Free energy of the spin-½ Heisenberg antiferromagnet in a field on the square lattice with two types of bond at T = 3

The infinite square lattice has sites A and B in each cell (x,y). With a bare letter meaning cell 0, the bonds of type 1 are the translates of A–A(0,1), A–B and B–B(0,1); those of type 2 are the translates of A–B(−1,0). Each site has Pauli matrices σ = (X, Y, Z), and H is the sum of σᵢ·σⱼ over bonds of type 1, (1/4) σᵢ·σⱼ over bonds of type 2 and −Zᵢ over sites. Bound f = −T ln tr e^(−H/T) per site.

Bounds are rounded outwards (lower ones down, upper ones up). Gaps and their scale Δ come from the printed numbers, and Δ is rounded up.

Cover the lattice with copies of a tile of N sites. The product of their Gibbs states gives Nf ≤ −T ln tr e^(−H_tile/T) + ⟨cut bonds⟩ (Gibbs–Bogoliubov).

The tile 1 = A, 2 = B has these levels, with Sᶻ = ΣZᵢ/2.
total spin 0: −3
total spin 1: 1
These are without the field, which adds −2 Sᶻ.
The trace is e^(1) + e^(1/3) + e^(−1/3) + e^(−1) ≈ 5.1983, and the cut bonds add 0.0879, so f ≤ −2.4285.

The tile 1 = A(0,−1), 2 = B(0,−1), 3 = A, 4 = B, repeated by (1,0) and (0,2), has these levels.
total spin 0: −8, 0
total spin 1: −4, 0 (×2)
total spin 2: 4
These are without the field, which adds −2 Sᶻ.
The trace is e^(8/3) + e^(2) + e^(4/3) + 3e^(2/3) + 4 + … ≈ 37.43, and the cut bonds add 0.050, so f ≤ −2.7043.

The tile 1 = A(0,−1), 2 = B(0,−1), 3 = A, 4 = B, 5 = A(0,1), 6 = B(0,1), repeated by (1,0) and (0,3), has these levels.
total spin 0: the characteristic polynomial has the factor E³ + 15E² + 27E − 51, and the levels are −12.518, −5, −3.611, −1, 1.128
total spin 1: the characteristic polynomial has the factor E⁴ + 10E³ − 8E² − 138E + 7, and the levels are −9.241, −2 − √17, −5, −4.296, −3, 0.051, 1, −2 + √17, 3.486
total spin 2: −3, 1 (×2), 3, 5
total spin 3: 7
These are without the field, which adds −2 Sᶻ.
With them unrounded, the trace is e^(4.17) + e^(3.75) + e^(3.08) + e^(2.71) + e^(2.41) + … ≈ 265.3, and the cut bonds add 0.061, so f ≤ −2.7802.

These are the bounds from the tiles found to keep the most squared coupling, with times that leave out that search.
N | bonds kept | f ≤ | time
2 | 1 of 4 | −2.4285 | 0.01 s
4 | 4 of 8 | −2.7043 | 0.01 s
6 | 7 of 12 | −2.7802 | 0.03 s
8 | 10 of 16 | −2.8193 | 0.03 s
10 | 13 of 20 | −2.8426 | 0.2 s
12 | 16 of 24 | −2.8582 | 2 s

Now order the sites by y, then x, then letter. Give each a shield, a few earlier sites, and let h be its bonds to earlier sites plus its field. By strong subadditivity, f is at least the mean over sites of ⟨h⟩ − T[S(site and shield) − S(shield)]. Each term alone is at least −T ln λmax(R), where R is e^(−h/T) traced over the site.
A has the earlier neighbours B(−1,0), A(0,−1), and R has eigenvalues 2.268, 2.322, 2.758, 2.986. Its shield then grows by B(0,−1), A(1,−1), B(1,−1).
B has the earlier neighbours A, B(0,−1), and R has eigenvalues 2.112, 2.780, 3.346, 3.953. Its shield then grows by A(1,−1), B(1,−1), B(−1,0).
So −(3/2) ln(2.986 × 3.953) gives f ≥ −3.71. The Markov entropy decomposition instead minimizes that mean over density matrices that agree wherever their images under H's symmetries overlap, with shields grown to k sites. Its gap to the best tiling's f ≤ −2.8582 is given relative to Δ = 0.947, the most that the best lower bound lets f lie below −T ln 2.
k | unknown averages | f ≥ | gap/Δ | time
2 | 19 | −3.1653 | 32% | 0.1 s
3 | 40 | −3.0333 | 18% | 0.1 s
4 | 220 | −3.0279 | 18% | 0.4 s
5 | 814 | −3.0263 | 18% | 3 s

These are some uncertified averages in the density matrices that attain those bounds.
average | k = 2 | k = 3 | k = 5
⟨XX⟩ on A, A(0,1) | −0.432 | −0.398 | −0.396
⟨ZZ⟩ on A, A(0,1) | −0.410 | −0.377 | −0.375
⟨XX⟩ on A, B | −0.439 | −0.387 | −0.386
⟨ZZ⟩ on A, B | −0.417 | −0.364 | −0.364
⟨XX⟩ on A, B(−1,0) | −0.176 | −0.122 | −0.085
⟨ZZ⟩ on A, B(−1,0) | −0.157 | −0.104 | −0.071
⟨Z⟩ on A | 0.098 | 0.104 | 0.104
⟨ZZ⟩ on A, B(0,−1) | 0.325 | 0.183 | 0.175
⟨ZZ⟩ on B(−1,0), A(0,−1) | 0.224 | 0.101 | 0.057

For comparison, the high-temperature series −T ln 2 − (179/64)T⁻¹ + (15/128)T⁻² − (1021/6144)T⁻³ is no bound. It is set beside the bounds on f here.
T | k = 4 ≥ | tiles ≤ | series
12 | −8.552 | −8.524 | −8.550
6 | −4.630 | −4.567 | −4.623
3 | −3.028 | −2.858 | −3.005
3/2 | −2.744 | −2.327 | −2.901
3/4 | −2.913 | −2.224 | −4.435